Tangent bounds for a 2D quantum dot with 15 electrons (10 up, 5 down) at coupling 1

In the 2D continuum and in oscillator units, 15 electrons (10 up, 5 down) have H = Σ (pᵢ² + rᵢ²)/2 + Σ 1/rᵢⱼ, with 105 pairs. Bound the lowest energy E.

Final and intermediate bounds are rounded outwards (lower ones down, upper ones up), with their coefficients rounded in the safe direction. Gaps come from the printed bounds.

1. No repulsion. The shells hold 1, 2, 3, 4 up and 1, 2, 2 down, with 26 quanta in all, so E ≥ 26 + 15 = 41.

2. One tangent. 1/r is convex in r², so 1/r ≥ 3/(2d) − r²/(2d³) for any d > 0, which leaves a solvable oscillator. The sum of rᵢⱼ² is the particle number times the sum of squared distances from the centre of mass, so only the relative modes soften, to a frequency Ω. Here Ω² = 1 − 15/d³ and the constant is 157.5/d. Filling shells, the relative modes give at least 40Ω. At and near the optimized d:
d = 2.7: Ω = √(1 − 15/2.7³) ≥ 0.4877 and E ≥ 1 + 40·0.4877 + 157.5/2.7 ≥ 78.84
d = 3: Ω = √(1 − 15/3³) ≥ 0.6666 and E ≥ 1 + 40·0.6666 + 157.5/3 ≥ 80.16
d = 3.7: Ω = √(1 − 15/3.7³) ≥ 0.8389 and E ≥ 1 + 40·0.8389 + 157.5/3.7 ≥ 77.12

3. A tangent for each kind of pair. Take d = 2.86 for the 50 ↑↓ pairs, 3.1 for the 45 ↑↑ pairs and 3 for the ten ↓↓ pairs.
The ↑ and ↓ clouds oscillate against each other at √(1 − 15/2.86³) ≥ 0.5989.
Within ↑ there are at least 29 quanta with zero-point motion, at √(1 − 10/3.1³ − 5/2.86³) ≥ 0.6712.
Within ↓ there are at least 10 quanta with zero-point motion, at √(1 − 5/3³ − 10/2.86³) ≥ 0.6223.
E ≥ 1 + 0.5989 + 29·0.6712 + 10·0.6223 + 75/2.86 + 67.5/3.1 + 15/3 ≥ 80.28.

4. A determinant. Fill the unit oscillator's orbitals, labelled by right and left circular quanta: (0,0) (1,0) (0,1) (2,0) (1,1) (0,2) (3,0) (2,1) (1,2) (0,3) for spin up; (0,0) (1,0) (0,1) (2,0) (0,2) for spin down. The pair distribution follows from the form factors ⟨a|e^(ik·r)|b⟩, quoted without e^(−x/2), where x = k²/2. Each mode contributes the Laguerre polynomial Lₙ(y) on the diagonal, and the squared modulus (m!/n!)y^(n−m)[Lₘ^(n−m)(y)]² between m < n quanta, with y = x/2.
The diagonal form factors sum to 15 − 13x + 11x²/4 − x³/6, whose square is 225 − 390x + 503x²/2 − 153x³/2 + 571x⁴/48 − 11x⁵/12 + x⁶/36.
Exchange removes the sum of all squared moduli, 10 + 10x² − 5x³ + 25x⁴/12 − x⁵/3 + x⁶/36 (spin up) and 5 + 2x² + x⁴/16 (spin down).
Halving the rest, Σ⟨e^(ik·rᵢⱼ)⟩ = (105 − 195x + 479x²/4 − 143x³/4 + 39x⁴/8 − 7x⁵/24)e^(−x). By Fourier transformation, xʲe^(−x) adds to ⟨rˢ⟩ the Gaussian's value times (−s/2)(1 − s/2)…(j − 1 − s/2).
In Σ⟨1/rᵢⱼ⟩ the powers of x count as 1, 1/2, 3/4, 15/8, … times √(π/2), which gives (105 − 195/2 + 1437/16 − 2145/32 + 4095/128 − 2205/256)·√(π/2) ≤ 67.254.
No particle can lose a quantum, so the centre of mass is in its ground state, and the relative motion has the oscillator energy 26 + 14 = 40, half of it kinetic.

5. The upper bound. Stretching only the relative coordinates by t gives ⟨H⟩ ≤ 1 + 20/t² + 20t² + 67.254/t. At t = 1.34, E ≤ 98.24.

Result: 80.28 ≤ E ≤ 98.24. Relative to the trial energy's rise above step 1, 57.24, the gaps are 31.6% (one tangent) and 31.4% (tangents by spin). The trial state's pairs have an rms distance of 1.34·√(15·40/105) ≈ 3.20 and a mean 1/r of 0.478, where step 2's tangent at d = 3 credits them with 0.310.

The single tangent and the same determinant at other couplings, with gaps relative to the upper bound's rise above 41:
Coupling 0.2: 49.555 ≤ 1 + 40·√(1 − 3/2.5³) + 31.5/2.5 ≤ E ≤ 1 + 20(1.08² + 1/1.08²) + 13.4508/1.08 ≤ 53.930, a gap of 33.8%
Coupling 0.6: 65.489 ≤ 1 + 40·√(1 − 9/2.75³) + 94.5/2.75 ≤ E ≤ 1 + 20(1.22² + 1/1.22²) + 40.3524/1.22 ≤ 77.281, a gap of 32.5%
Coupling 1.5: 97.21 ≤ 1 + 40·√(1 − 22.5/3.2³) + 236.25/3.2 ≤ E ≤ 1 + 20(1.47² + 1/1.47²) + 100.881/1.47 ≤ 122.10, a gap of 30.7%
Coupling 2.5: 128.09 ≤ 1 + 40·√(1 − 37.5/3.6³) + 393.75/3.6 ≤ E ≤ 1 + 20(1.7² + 1/1.7²) + 168.135/1.7 ≤ 164.63, a gap of 29.6%
Coupling 5: 193.95 ≤ 1 + 40·√(1 − 75/4.35³) + 787.5/4.35 ≤ E ≤ 1 + 20(2.1² + 1/2.1²) + 336.27/2.1 ≤ 253.87, a gap of 28.1%